The order of the levels of the field of an exponential charge

In the continuum in three dimensions, H = −½∇² + V(r) in atomic units, with V(r) = −1/r + (1/r + 0.1)e^(−0.2r). A level's label starts with its number of radial nodes plus ℓ + 1. In what order do the lowest levels come, and how short a proof does each step have?

Bounds are rounded outwards (lower ones down, upper ones up), and each staircase's heights away from the curve that it bounds, sometimes with an extra margin. Gaps between levels come from the printed numbers.

At a fixed energy ε, w = √r times the radial function obeys w″ = Qw in the variable ln r, with Q = (ℓ + ½)² + 2r²(V − ε). By Sturm's theorem its zeros count the sector's levels below ε, and raising Q can only remove zeros. So a staircase above Q can prove that one level is below ε, and a staircase below Q that the next is above. The table lists consecutive levels from a validated integration, with the running number of states, not counting spin. It then gives the gap to the next level, between the middles of their intervals and relative to the lower one's binding energy, a separating ε, and the fewest steps found for the two staircases, with at most 60 each and round radii.

level | E between | states | gap | ε | steps
1s | −0.06515 and −0.06514 | 1 | 26% | −0.057 | 7 + 3
2p | −0.04848 and −0.04847 | 4 | 19% | −0.044 | 9 + 11
2s | −0.03920 and −0.03919 | 5 | 9.2% | −0.037 | 26 + 12
3d | −0.03560 and −0.03559 | 10 | 16% | −0.033 | 10 + 12
3p | −0.03004 and −0.03003 | 13 | 14% | −0.027 | 14 + 10
4f | −0.025833 and −0.025832 | 20 | 3.4% | – | none found
3s | −0.024955 and −0.024954 | 21 | 8.7% | −0.0234 | 35 + 44
4d | −0.02279 and −0.02278 | 26 | 13% | −0.021 | 16 + 28
4p | −0.01980 and −0.01979 | 29 | – | – | –

Two of these pairs of staircases are written out below. On a step of height ±k², let a be k times its length in ln r. Then y = w′/w becomes k(y + k tanh a)/(k + y tanh a) for +k², and k(y − k tan a)/(k + y tan a) for −k². A finite first step starts w at y = k, and the last step adds a zero if it's entered with y < −k. A wall is an infinitely high step, which starts w at zero or ends the count. Each row gives the radius where a step ends, its height (proved in interval arithmetic), a, the new y and the zeros so far. The proof itself uses unrounded a and y.

For 3d < −0.033, Q = 6.25 − 2r + 0.066r² + (2r + 0.2r²)e^(−0.2r), and a staircase above Q must give at least one zero:
r | height | a | y | zeros
6.9 | 6.26 | – | 2.502 | 0
9.6 | 1.46 | 0.3990 | 1.658 | 0
12 | −1.35 | 0.2593 | 0.9794 | 0
14.5 | −3.45 | 0.3515 | 0.2499 | 0
20.5 | −4.94 | 0.7696 | −1.717 | 0
23.5 | −2.86 | 0.2310 | −2.778 | 0
27 | 1.27 | 0.1565 | −4.215 | 0
32 | 10.29 | 0.5450 | −7.548 | 0
44 | 46.1 | 2.162 | 11.33 | 1
∞ | wall | – | – | 1

For 3p > −0.033, Q = 2.25 − 2r + 0.066r² + (2r + 0.2r²)e^(−0.2r), and a staircase below Q must give at most one zero:
r | height | a | y | zeros
3.2 | 0.98 | – | 0.9899 | 0
4.5 | −0.11 | 0.1131 | 0.7112 | 0
5.8 | −1.39 | 0.2992 | 0.2930 | 0
7 | −2.65 | 0.3061 | −0.2096 | 0
8.4 | −4.14 | 0.3710 | −1.043 | 0
10.5 | −6.21 | 0.5561 | −3.502 | 0
23 | −9.64 | 2.435 | −0.4327 | 1
26 | −7.32 | 0.3317 | −1.444 | 1
29.5 | −4.11 | 0.2560 | −2.427 | 1
34 | 1.32 | 0.1631 | −3.405 | 1
44 | 10.87 | 0.8501 | −3.934 | 1
∞ | 42.09 | – | k ≈ 6.488 | 1

For 3p < −0.027, Q = 2.25 − 2r + 0.054r² + (2r + 0.2r²)e^(−0.2r), and a staircase above Q must give at least two zeros:
r | height | a | y | zeros
3.4 | 2.3 | – | 1.517 | 0
5.2 | 0.7 | 0.3555 | 1.113 | 0
6.5 | −1.1 | 0.2340 | 0.6890 | 0
7.7 | −2.6 | 0.2732 | 0.2118 | 0
9.1 | −4.1 | 0.3383 | −0.4827 | 0
10.5 | −5.8 | 0.3446 | −1.452 | 0
16.5 | −7.5 | 1.238 | 17.59 | 1
25 | −12.8 | 1.487 | −0.4184 | 1
28 | −10.6 | 0.3690 | −1.765 | 1
31 | −7.3 | 0.2750 | −3.098 | 1
35 | −1.3 | 0.1384 | −5.240 | 1
40 | 8.8 | 0.3961 | −12.32 | 1
54 | 51.8 | 2.160 | 7.966 | 2
∞ | wall | – | – | 2

For 4f > −0.027, Q = 12.25 − 2r + 0.054r² + (2r + 0.2r²)e^(−0.2r), and a staircase below Q must give no zeros:
r | height | a | y | zeros
8.9 | 4.4 | – | 2.098 | 0
11 | 1.9 | 0.2920 | 1.738 | 0
13 | −0.19 | 0.07282 | 1.322 | 0
15 | −1.87 | 0.1957 | 0.8817 | 0
17 | −3.09 | 0.2200 | 0.4393 | 0
26.5 | −3.99 | 0.8868 | −1.583 | 0
31 | −1.87 | 0.2145 | −2.516 | 0
36 | 2.65 | 0.2434 | −3.371 | 0
46 | 10.48 | 0.7935 | −3.946 | 0
∞ | 34.56 | – | k ≈ 5.879 | 0